Twelve s and d bosons between the O(6) and SU(3) limits: the lowest L = 6 level

In the interacting boson model of a nucleus, twelve bosons occupy one s and five d states. With n_d the number of d bosons, d̃_m = (−1)^m d_(−m) and T_k = [d† × d̃] coupled to rank k,
H = −Q·Q, Q = d†s + s†d̃ − 0.8 (√7/2) T₂,
in units of the quadrupole strength. Bound E, the lowest energy with angular momentum L = 6.

After allowing for any numerical error, bounds are rounded outwards (lower ones down, upper ones up), and gaps come from the printed numbers. In the pair matrices, diagonal elements are rounded down, and the others away from zero.

Q = 0.2 Q′ + 0.8 Q″ mixes generators of O(6) and SU(3), so Q·Q = 0.2 Q′·Q′ + 0.8 Q″·Q″ − 0.28 T₂·T₂. In the labels σ of O(6) and τ of O(5), Q′·Q′ = σ(σ + 4) − τ(τ + 3), while Q″·Q″ = C/2 − 3L(L + 1)/8 with the SU(3) Casimir C = λ² + μ² + λμ + 3λ + 3μ, and T₂·T₂ = [4n_d(n_d + 5) − 4τ(τ + 3) + L(L + 1)]/14. So at L = 6, H = f − 0.2 σ(σ + 4) − 0.4 C, with f = 0.4 n_d + 0.08 n_d² + 0.12 τ(τ + 3) + 13.44, and E is at least the sum of the parts' minima. This L allows τ = 3, 4, 5, 6, 7, … with n_d = τ, τ + 2, …, and f is least at n_d = 3, τ = 3. With σ ≤ 12 and C ≤ 24·27 (at λ = 24, μ = 0), E ≥ 17.52 − 38.4 − 259.2 ≥ −280.08. The first two parts both conserve τ, and together are tridiagonal in n_d, since σ(σ + 4) = 12·16 − P†P with P = d̃·d̃ − s². At τ = 3 the diagonal is (−6.48, −6, −1.68, 6.48, 18.48) and the off-diagonal −0.2·(√1584, √2184, √1800, √816), with no eigenvalue below −18.05. Next, τ = 4 has none below −16.34, τ = 5 none below −14.24 and τ = 6 none below −11.74, nor do the remaining τ. So E ≥ −18.05 − 259.2 ≥ −277.25.

H is also a sum over 66 pairs, once one-body terms are shared among 11 partners. On the pair states (s², d²) of spin 0, (sd, d²) of spin 2 and d² of spin 4, the pair Hamiltonian, rounded so that its lowest eigenvalues can only fall, is [−0.9091, −4.4722; −4.4722, −2.6255], [−2.6473, 2.9934; 2.9934, 0.0945] and −1.0255, with lowest eigenvalues ≥ −6.3211, −4.5688 and −1.0255. So E ≥ 66·(−6.3211) ≥ −417.20. Fixing ⟨L·L⟩ = 42 gives −273.30. That optimum is no state, since its unrounded moments give ⟨|d†s − s†d̃|²⟩ ≈ −152 and ⟨T₃·T₃⟩ ≈ −30.

Squares of one-body operators can't be negative, so they can be subtracted from H first, as can any multiple of L·L − 42, which vanishes in this sector. The best choice, rounded, is O₁†·O₁ + 0.3632 (L·L − 42), with O₁ = −0.115 d†s + 0.15 s†d̃ + 0.017 (√7/2) T₂. The pair matrices become [−0.69, −4.395; −4.395, 1.5626], [−2.6581, 2.9923; 2.9923, 2.1046] and −4.1007, with lowest eigenvalues ≥ −4.1008, −4.101 and −4.1007. So E ≥ 66·(−4.101) ≥ −270.67. Unrounded, the bound is −270.66. Reoptimized, it falls to −270.97 without the squares of rank 2, while any other one kind can be left out to these digits.

The lowest L = 6 states of the three symmetry limits, and diagonalization (243 states), give upper bounds. The relaxations' moments are uncertified.
source | bound on E | ⟨n_d⟩ | ⟨n_d²⟩ | ⟨Q·Q⟩
U(5) vibrator | ≤ −107.27 | 3.00 | 9.00 | 107.28
O(6) γ-soft rotor | ≤ −192.35 | 5.77 | 36.00 | 192.35
SU(3) rotor | ≤ −269.10 | 7.96 | 65.89 | 269.10
diagonalization | ≤ −270.13 | 7.54 | 59.56 | 270.14
with squares (20 ms) | ≥ −270.66 | 7.48 | 63.35 | 270.65
pairs and L·L (20 ms) | ≥ −273.30 | 7.19 | 86.32 | 273.30
So −270.66 ≤ E ≤ −270.13, with the lower bound from the unrounded squares, which aren't printed. Relative to the quadrupole energy 270.14, the gaps are 3.7% for the separate Casimirs, 2.6% for the tridiagonal bound, 1.2% for pairs with ⟨L·L⟩ fixed and 0.20% with squares. Those last two fix only the mean of L·L, and mixing 7/100 of the true L = 24 level into the L = 0 one meets that at the energy (7/100)·(−67.68) + (93/100)·(−285.55) ≈ −270.30, which no positivity condition could exclude.

Two lower bounds and the upper bound, for even L up to 8:
L | tridiagonal | with squares | E ≤
0 | −293.68 | −285.91 | −285.55
2 | −291.11 | −283.73 | −283.34
4 | −285.63 | −278.65 | −278.20
6 | −277.25 | −270.66 | −270.13
8 | −265.94 | −259.76 | −259.14
E(2) − E(0) lies between 1.82 and 2.57, and the ratio [E(4) − E(0)]/[E(2) − E(0)] between 2.82 and 4.04, which excludes a harmonic vibrator's 2.